Second-order bounds on the dipole moment μ_z of cyclobutenedione

Cyclobutenedione, C₄H₂O₂, is the planar ring C(O)–C(O)–CH–CH, numbered 1 to 4 in that order, with O5 on C1 and O6 on C2. The ring atoms lie on a circle in the yz plane, with z pointing from its centre to the middle of C1–C2 and numbers increasing from +z towards +y, and outside bonds are radial. Its bonds, and their symmetric copies, are C1–C2 = 1.58, C2–C3 = 1.51, C3–C4 = 1.36, C1–O5 = 1.19 and C–H = 1.09 Å. Ĥ is the Coulomb Hamiltonian of 6 π electrons (36 more are frozen) in 6 orbitals: π₁² π₂² π₃² of Hartree–Fock (RHF) in cc-pVDZ, and the 3 virtual π combinations closest to the STO-3G space. Its rounded integrals define a finite-basis problem, not the continuum one. Energies are in Eh, with totals counted from E(RHF) = −302.320 Eh. The Fock levels are π₁ −0.612 (23% each on C1 and C2), π₂ −0.539 (34% each on O5 and O6), π₃ −0.425 (37% each on C3 and C4), π₄ 0.151 (33% each on C3 and C4), π₅ 0.177 (27% each on C1 and C2) and π₆ 0.392 (25% each on C1 and C2). Percentages are uncertified weights of orbitals on atoms and, below, of vectors in excitations i → a of the RHF determinant (only the largest are listed).

ψ is the lowest of 92 ¹A₁ states (in C₂v), and A is the dipole moment μ_z, Σqz over all charges q, about the centre of nuclear charge (in D). Operators are projected on these states. Enclose ⟨A⟩ in ψ with a width quadratic in the error of the trial states φ: the normalized Møller–Plesset wavefunctions through a given order. A sharp floor under the second level may be used. Bounds are rounded outwards. Widths are taken from the printed bounds; other table entries, intermediate steps and diagnostics use unrounded values.

As exceptions, shares of the width and ratios quoted in the text come from the printed numbers. The bound s on the sine of φ's angle to ψ is rounded up.

The one-electron matrix of A has the rounded eigenvalues −4.89, −4.88, −1.22, −1.21, 6.07, 6.12, and the frozen electrons add −0.32. Filling the unrounded ones from either end with 3 pairs gives A₋ = −22.3 ≤ A ≤ A₊ = 21.7. The second ¹A₁ level (40% π₃ → π₅), rounded down, is β = 0.286. A verified Cholesky factorization of Ĥ − β plus a rank-one term proves that only ψ lies below it (this step needs the whole matrix, and is not timed below). Let E and a be the means in φ, r = (Ĥ − E)φ, σ = ‖r‖ and f = (A − a)φ. By Temple and Eckart, the sine of φ's angle to ψ is at most s = σ/√(σ² + (β − E)²).

For x ⊥ φ, subtracting [Ĥ, |x⟩⟨φ| − |φ⟩⟨x|] from A leaves ⟨A⟩ unchanged since ψ is an eigenstate (the hypervirial theorem). In φ, the mean becomes a′ = a − 2⟨r, x⟩ and the spread ρ = ‖f − Kx‖, where K is Ĥ − E projected off φ. Splitting ψ along and across φ then puts ⟨A⟩ between a′ ∓ 2sρ + s²(A∓ − a′ ∓ 2σ‖x‖), and solving Kx ≈ f removes the term linear in s.

Order 4 has E = −0.0761 and σ = 0.01758, so s = 0.01758/√(0.01758² + 0.3621²) < 0.0486. It has a = −4.083, ‖f‖ = 4.358 and ⟨r, f⟩ = −0.0190. On f, K has mean 0.44742 and root mean square 0.45580, so the best multiple is x = (0.44742/0.45580²) f = 2.15 f, with ρ = 4.358×√(1 − (0.44742/0.45580)²) ≈ 0.832. With x minimizing ρ among m vectors f, Kf, …:
m | ms | ρ | ‖x‖ | a′ | 2sρ | lower | upper
0 | – | 4.36 | 0 | −4.083 | 0.423 | −4.55 | −3.59
1 | 0.7 | 0.832 | 9.39 | −4.001 | 0.0807 | −4.13 | −3.85
2 | 2 | 0.330 | 9.90 | −3.985 | 0.0320 | −4.07 | −3.89
4 | 4 | 0.0679 | 10.1 | −3.984 | 0.00659 | −4.04 | −3.91
8 | 6 | 0.00364 | 10.1 | −3.984 | 0.000353 | −4.03 | −3.92
16 | 9 | 3.36×10⁻⁶ | 10.1 | −3.984 | 3.26×10⁻⁷ | −4.03 | −3.92

At m = 4 the bounds are −3.984 − 0.00659 − 0.00235×(18.32 + 0.35) and −3.984 + 0.00659 + 0.00235×(25.68 + 0.35). The two terms in ρ are then 10% of the width, against 88% at m = 0. The last x is 72% π₃ → π₅ and 14% π₂ → π₄, and its largest contributions to a′ − a are 0.019 (π₃ → π₅), 0.0055 (π₂ → π₄) and 0.0045 (RHF).

Diagonalization gives −3.98411, from which these errors are counted. Each row uses the first m within 15% of its best width, and the last column divides its width by 0.819, the distance from RHF's −4.803 to the uncertified true −3.984 (A₋ or A₊ marks a bound no better than that):
φ | dimension | σ | s | error of a | of the last a′ | width at m = 0 | m used | lower | upper | relative width
RHF | 1 | 0.256 | 0.667 | −0.82 | 0.11 | 34 | 2 | −17 | 12 | 35
order 1 | 30 | 0.111 | 0.306 | −0.75 | 0.030 | 9.9 | 4 | −6.0 | −1.2 | 5.9
order 2 | 87 | 0.0573 | 0.158 | −0.43 | 0.0047 | 4.0 | 4 | −4.6 | −3.2 | 1.7
order 3 | 92 | 0.0316 | 0.0871 | −0.22 | −9.7×10⁻⁵ | 2.0 | 4 | −4.15 | −3.76 | 0.48
order 4 | 92 | 0.0176 | 0.0486 | −0.099 | −0.00038 | 0.96 | 4 | −4.04 | −3.91 | 0.16
order 6 | 92 | 0.00513 | 0.0142 | −0.014 | −5.1×10⁻⁵ | 0.26 | 8 | −3.9880 | −3.9788 | 0.011
order 8 | 92 | 0.00132 | 0.00364 | 1.9×10⁻⁵ | −2.8×10⁻⁶ | 0.064 | 8 | −3.98438 | −3.98375 | 0.00077

From order 1 to order 8, s falls 84-fold, the plain width 150-fold and the corrected one 7600-fold. The RHF value, −4.803228, is first excluded by order 2, and order 8 proves that correlation in this space raises ⟨A⟩ by 0.81884 to 0.81948 D. ⟨A⟩ is negative, as order 1 is the first to prove. Of the uncertified shift, 0.819, changes of occupation (chiefly π₁ −0.048, π₂ −0.060, π₃ −0.077, π₄ +0.079 and π₅ +0.068) supply 0.229. The other 0.590 is off-diagonal, A_pq times the density matrix, with its largest terms from π₃–π₅ (2×2.99×0.0638 ≈ 0.38) and π₂–π₄ (2×1.65×0.0357 ≈ 0.12).